A renormalized lower bound for a spin-½ chain with XX, XZ and ZZ terms

Each site n ∈ ℤ has a spin ½, with Pauli matrices Xₙ, Yₙ, Zₙ, and

H = Σₙ [−XₙXₙ₊₁ + XₙZₙ₊₁ + 0.5 ZₙZₙ₊₁].

Bound the ground-state energy per site, e, by consistent marginals that a matrix-product tensor compresses.

Bounds are rounded outwards (lower ones down, upper ones up). Gaps come from the printed numbers.

Take the matrix-product state with A(↑) = [[6, 2], [−2, −1]] and A(↓) = [[−4, 2], [−2, 1]]. On the entries 11, 12, 22 of a symmetric M, its transfer map M → ΣAMAᵀ is [[52, 8, 8], [−4, −18, 0], [8, 0, 2]], with leading eigenvalue 52.81. Contracting with the left and right fixed points [[0.864, 0.049], [0.049, 0.136]] and [[0.864, −0.049], [−0.049, 0.136]] (shown rounded) gives ⟨XₙXₙ₊₁⟩ = 0.7931, ⟨XₙZₙ₊₁⟩ = −0.3554 and ⟨ZₙZₙ₊₁⟩ = −0.1855, so e ≤ −1.2412. Bond dimension χ = 32 gives e ≤ −1.24552. The best product state found has −1.15139, which puts the correlation energy at about 0.09413. Gaps to −1.24552, in brackets below, are fractions of that.

Minimizing the energy over density matrices of a window whose left and right marginals agree gives e ≥ −1.803 on 2 sites (592%), −1.323 on 3 (82%), −1.323 on 4 (82%), −1.268 on 5 (24%), −1.268 on 6 (24%) and −1.2534 on 7 (8.4%), the last in 2 s.

Beyond six sites, keep only ω = (1⊗W⊗1)ρ(1⊗W⊗1)ᵀ, of side 4χ², where W sends the inner spins to the product of their matrices: ↑↑ → [[32, 10], [−10, −3]], ↑↓ → [[−28, 14], [10, −5]], ↓↑ → [[−28, −10], [−14, −5]], ↓↓ → [[12, −6], [6, −3]], and so on. If R and L multiply in one more spin's matrix on the right and on the left, the next length's ω′ ⪰ 0 has tr_right ω′ = (1⊗R)ω(1⊗R)ᵀ and tr_left ω′ = (L⊗1)ω(L⊗1)ᵀ. The true state meets all these conditions whatever the tensor, so each entry below is a lower bound on e. A column ends when it stalls, closes the gap or grows costly.

sites | side of ρ | the tensor above | a χ = 3 tensor with energy −1.24538 | a χ = 4 tensor with energy −1.24548
8 | 256 | −1.2534 (8.4%), 0.1 s | −1.2534 (8.4%), 0.4 s | −1.2534 (8.4%), 3 s
12 | 4096 | −1.2511 (5.9%), 0.3 s | −1.2471 (1.7%), 1 s | −1.2469 (1.5%), 17 s
16 | 65536 | −1.2511 (5.9%), 0.4 s | −1.24622 (0.74%), 2 s | −1.24590 (0.40%), 24 s
24 | 2²⁴ | not run | −1.24613 (0.65%), 4 s | −1.24577 (0.27%), 58 s
32 | 2³² | not run | −1.24613 (0.65%), 6 s | not run

Compression leaves a gap of 0.00025 at best in this table, 32 times smaller than the 0.00788 of seven full sites. A random χ = 2 tensor gives −1.263 (19%) on 12 sites. Altogether −1.24577 ≤ e ≤ −1.24552. The lower bound comes from the table's entry for 24 sites and χ = 4, and the upper from the state with χ = 32, by separate certificates that are not printed.

uncertified mean | optimum on 24 sites, χ = 4 | a trial state of large χ
XₙXₙ₊₁ | 0.8114 | 0.8128
XₙZₙ₊₁ | −0.3361 | −0.3357
ZₙZₙ₊₁ | −0.1966 | −0.1942